Moment hierarchy for the spin-1/2 Heisenberg model on a bond-depleted square lattice, J = (1, 1, 1, 1)

Spins 1/2 sit on an infinite square lattice with 3/10 of its bonds removed. Its 2D cell has five sites (A1, A2, B1, B2, C), and A1(1,0) is A1 shifted by (1,0) cells. Each cell's seven bonds form four symmetry classes:
class 1, J₁ = 1: A1–A1(1,0), A2–A2(1,0) (making chains)
class 2, J₂ = 1: A1–B1, A2–B2(0,1) (making dimers)
class 3, J₃ = 1: A1–C, A2–C (making three-site paths)
class 4, J₄ = 1: B1–B2 (making dimers)
H = Σ J Sᵢ·Sⱼ counts each bond once, with ħ = 1. Bound the ground-state energy per site, e.

Bounds and proved ranges are rounded outwards (lower ends down, upper ends up), and a tiny safety margin can shift even round values. Gaps and percentages come from the printed numbers.

Let c₁, c₂, c₃, c₄ be the means of ⟨S·S⟩ over each class. Then e = 0.4 c₁ + 0.4 c₂ + 0.4 c₃ + 0.2 c₄. Squares give a first bound. Their four-spin terms cancel by S×S = iS, and an unbonded pair is given its extreme S·S.
Let S be A1's spin, and L₁ the sum over A1(1,0), A1(−1,0), L₂ the spin of B1 and L₃ the spin of C. For U = −2.22 S − 0.28 L₁ − 0.36 L₂ − 0.5 L₃ + iS×(0.57 L₁ + 0.73 L₂ + L₃) and V = 1.11 + S·(0.57 L₁ + 0.73 L₂ + L₃),
  0 ≤ U†·U + V² = 4.9284 + 4.3953 S·L₁ + 5.4017 S·L₂ + 6.88 S·L₃ + 0.322075 L₁² + 0.82575 L₁·L₂ + 1.135 L₁·L₃ + 0.529275 L₂² + 1.455 L₂·L₃ + L₃².
On average S·L₁ = 2c₁, S·L₂ = c₂, S·L₃ = c₃, L₁² ≤ 2, L₁·L₂ ≤ 0.5, L₁·L₃ ≤ 0.5, L₂² = 0.75, L₂·L₃ ≤ 0.25 and L₃² = 0.75, so 8.7906 c₁ + 5.4017 c₂ + 6.88 c₃ ≥ −1290181/160000.
Let S be B1's spin, and L₂ the spin of A1 and L₄ the spin of B2. For U = −1.74 S − 0.34 L₂ − 0.5 L₄ + iS×(0.69 L₂ + L₄) and V = 0.87 + S·(0.69 L₂ + L₄),
  0 ≤ U†·U + V² = 3.0276 + 3.8397 S·L₂ + 4.96 S·L₄ + 0.472675 L₂² + 1.375 L₂·L₄ + L₄².
On average S·L₂ = c₂, S·L₄ = c₄, L₂² = 0.75, L₂·L₄ ≤ 0.25 and L₄² = 0.75, so 3.8397 c₂ + 4.96 c₄ ≥ −716137/160000.
Let S be C's spin, and L₃ the sum over A1, A2. For U = −2S − 0.5 L₃ + iS×L₃ and V = 1 + S·L₃,
  0 ≤ U†·U + V² = 4 + 6S·L₃ + L₃².
On average S·L₃ = 2c₃ and L₃² ≤ 2, so 12c₃ ≥ −6.
Multiplying by 0.0455, 0.04016 and 0.007245 and adding gives e ≥ −0.59012 + R, with the remainder R = 0.00003 c₁ + 0.00003 c₂ + 0.00002 c₃ + 0.00081 c₄ (rounded away from zero). Since c₁ ≥ −3/4, c₂ ≥ −3/4, c₃ ≥ −3/4 and c₄ ≥ −3/4, R ≥ −0.00067. So e ≥ −0.5908.

Any state bounds e from above. These repeat a unit along the given cell vectors, perhaps with commuting or disjoint gates on top, so that interval arithmetic can evaluate them on the infinite lattice.
optimized unit | repeated by | e ≤
ten unentangled spins | (2,0) (1,−1) | −0.35 + 10⁻⁶
ten spins with 14 commuting gates exp(−iθSᶻSᶻ), one a bond, in local axes | (2,0) (1,−1) | −0.4900
one 10-site cluster | (2,0) (1,−1) | −0.4726
one 16-site and two 2-site clusters joined by three 4-site, two 3-site and one 2-site gate | (4,0) (1,1) | −0.5068

The matrix ⟨P†Q⟩ over any list of operators is positive semidefinite in every state. A ground state averaged over symmetries keeps its energy, so entries can be equated under translations and 4 point operations, and many vanish or coincide by spin symmetries and time reversal. Optimizing over the remaining entries, or moments, is a semidefinite program, whose dual certificate is verified in interval arithmetic. Lists are centred on A1, B1 and C, with 1 included, and reach is the sum of an operator's sites' distances from the centre, in bonds. For example, with A1, A1(1,0), B1 as sites 0 to 2, the matrix's real part, summed over components, includes
P \ Q | S₀ | S₁ | S₂ | iS₀×S₁ | iS₀×S₂
S₀ | 3/4 | c₁ | c₂ | −c₁ | −c₂
S₁ | c₁ | 3/4 | ⟨S₁·S₂⟩ | c₁ | 0
S₂ | c₂ | ⟨S₁·S₂⟩ | 3/4 | 0 | c₂
iS₀×S₁ | −c₁ | c₁ | 0 | 3/8 − (1/2)c₁ | (1/2)⟨S₁·S₂⟩
iS₀×S₂ | −c₂ | 0 | c₂ | (1/2)⟨S₁·S₂⟩ | 3/8 − (1/2)c₂

rung | operators added (how many at each centre) | moments | e ≥ | relative gap to −0.5068 | uncertified c₁, c₂, c₃, c₄ | seconds
1 | Sᵢ to reach 1 (5+3+3) | 10 | −1.0501 | 107% | −0.75, −0.75, −0.75, −0.75 | <0.1
2 | Sᵢ to reach 4 (41+33+37) | 126 | −1.0501 | 107% | −0.75, −0.75, −0.75, −0.75 | <0.1
3 | Sᵢ·Sⱼ on bonds to reach 7 (46+36+40) | 294 | −0.7328 | 45% | −0.44, −0.52, −0.56, −0.62 | 0.1
4 | Sᵢ×Sⱼ on bonds to reach 5 (26+16+22) | 470 | −0.5489 | 8.3% | −0.30, −0.36, −0.44, −0.56 | 0.3
5 | rank-2 SᵢSⱼ on bonds to reach 5 (26+16+22) | 470 | −0.5489 | 8.3% | −0.30, −0.36, −0.44, −0.56 | 0.3
6 | products of spins two steps apart to reach 2 (42+15+21) | 957 | −0.5410 | 6.7% | −0.28, −0.35, −0.44, −0.56 | 0.8
7 | three-spin products to reach 3 (56+20+28) | 1368 | −0.5357 | 5.7% | −0.29, −0.34, −0.43, −0.56 | 1
8 | Sᵢ to reach 5 (61+53+57); Sᵢ·Sⱼ on bonds to reach 11 (102+92+96); Sᵢ×Sⱼ on bonds to reach 9 (70+62+66); rank-2 SᵢSⱼ on bonds to reach 9 (70+62+66); products of spins two steps apart to reach 4 (108+54+87); three-spin products to reach 5 (80+32+52) | 4487 | −0.5298 | 4.5% | −0.29, −0.34, −0.42, −0.56 | 42
Rank 2 is the symmetric traceless part of the tensor product, and pairs two steps apart get all three products. Three-spin products live on connected triples, as Sᵢ(Sⱼ·Sₖ) and Sᵢ·(Sⱼ×Sₖ). The levels of a two-arm star require c₂ + c₃ ≥ −1, but rungs 1, 2 and 3 have −1.50, −1.50 and −1.08. Rung 4 has −0.80.

Starting from rung 7's −0.5357, each group of operators is either dropped or extended by one shell, and the extensions' gains were used to choose rung 8:
operators | e ≥ if dropped | next reach (how many) | moments | e ≥ if extended
Sᵢ | −0.5401 | 5 (61+53+57) | 1704 | −0.5351
Sᵢ·Sⱼ on bonds | −0.5364 | 9 (70+62+66) | 1586 | −0.5354
Sᵢ×Sⱼ on bonds | −0.5404 | 7 (46+36+40) | 1716 | −0.5331
rank-2 SᵢSⱼ on bonds | −0.5357 | 7 (46+36+40) | 1716 | −0.5357
products of spins two steps apart | −0.5369 | 4 (108+54+87) | 2156 | −0.5337
three-spin products | −0.5410 | 5 (80+32+52) | 1948 | −0.5347
Dropping three-spin products costs most, 0.0053 or 18% of that rung's gap. Of the extensions that were run, that of Sᵢ×Sⱼ on bonds gains most, 0.0026 or 9.0% of that rung's gap. Adding Sᵢ·Sⱼ on bonds gained 0.3173 at first, but only 0.0007 of that is lost by dropping them now.

Rung 8 raises the −0.5908 worked out above to −0.5298, with a separate certificate that isn't printed. So −0.5298 ≤ e ≤ −0.5068, which is 0.1568 to 0.1798 below the unentangled state's −0.35. Quantum Monte Carlo on 900 sites at temperature 1/40 gives an uncertified −0.5131 ± 0.0001, 73% of the way from the lower bound to the upper. Minimizing and maximizing a mean under rung 7 and e ≤ −0.5068 bounds it too.
symmetry-averaged mean | rung 8, uncertified | best trial state | proved range
c₁ | −0.288 | −0.282 | −0.400 to −0.132
c₂ | −0.335 | −0.309 | −0.535 to −0.116
c₃ | −0.421 | −0.402 | not run
c₄ | −0.561 | −0.549 | −0.726 to −0.293
S·S on A1–B1(1,0) (2 steps) | 0.149 | not run | −0.004 to 0.231
S·S on A1–C(1,0) (2 steps) | 0.185 | not run | 0.021 to 0.243
S·S on A1–A2(1,0) (3 steps) | −0.163 | not run | −0.321 to 0.095
S·S on A1–B2(1,0) (3 steps) | −0.140 | not run | not run
S·S on A1–A2(2,0) (4 steps) | 0.147 | not run | not run

At other values of J₃, rung 7 and a state with commuting gates, its repeating unit and angles chosen afresh for each row, give these bounds, beside the rung's uncertified means:
J₃ | e ≥ | e ≤ | relative gap | c₁ | c₂ | c₃ | c₄ | S·S on A1–B1(1,0)
0.25 | −0.4264 | −0.3914 | 8.9% | −0.35 | −0.39 | −0.25 | −0.52 | 0.18
0.5 | −0.4568 | −0.4203 | 8.7% | −0.33 | −0.37 | −0.35 | −0.53 | 0.17
0.75 | −0.4942 | −0.4536 | 9.0% | −0.31 | −0.36 | −0.40 | −0.55 | 0.16
1.25 | −0.5794 | −0.5288 | 9.6% | −0.28 | −0.33 | −0.45 | −0.57 | 0.15
1.5 | −0.6245 | −0.5694 | 9.7% | −0.27 | −0.32 | −0.46 | −0.58 | 0.15
2 | −0.7174 | −0.6541 | 9.7% | −0.25 | −0.30 | −0.47 | −0.60 | 0.14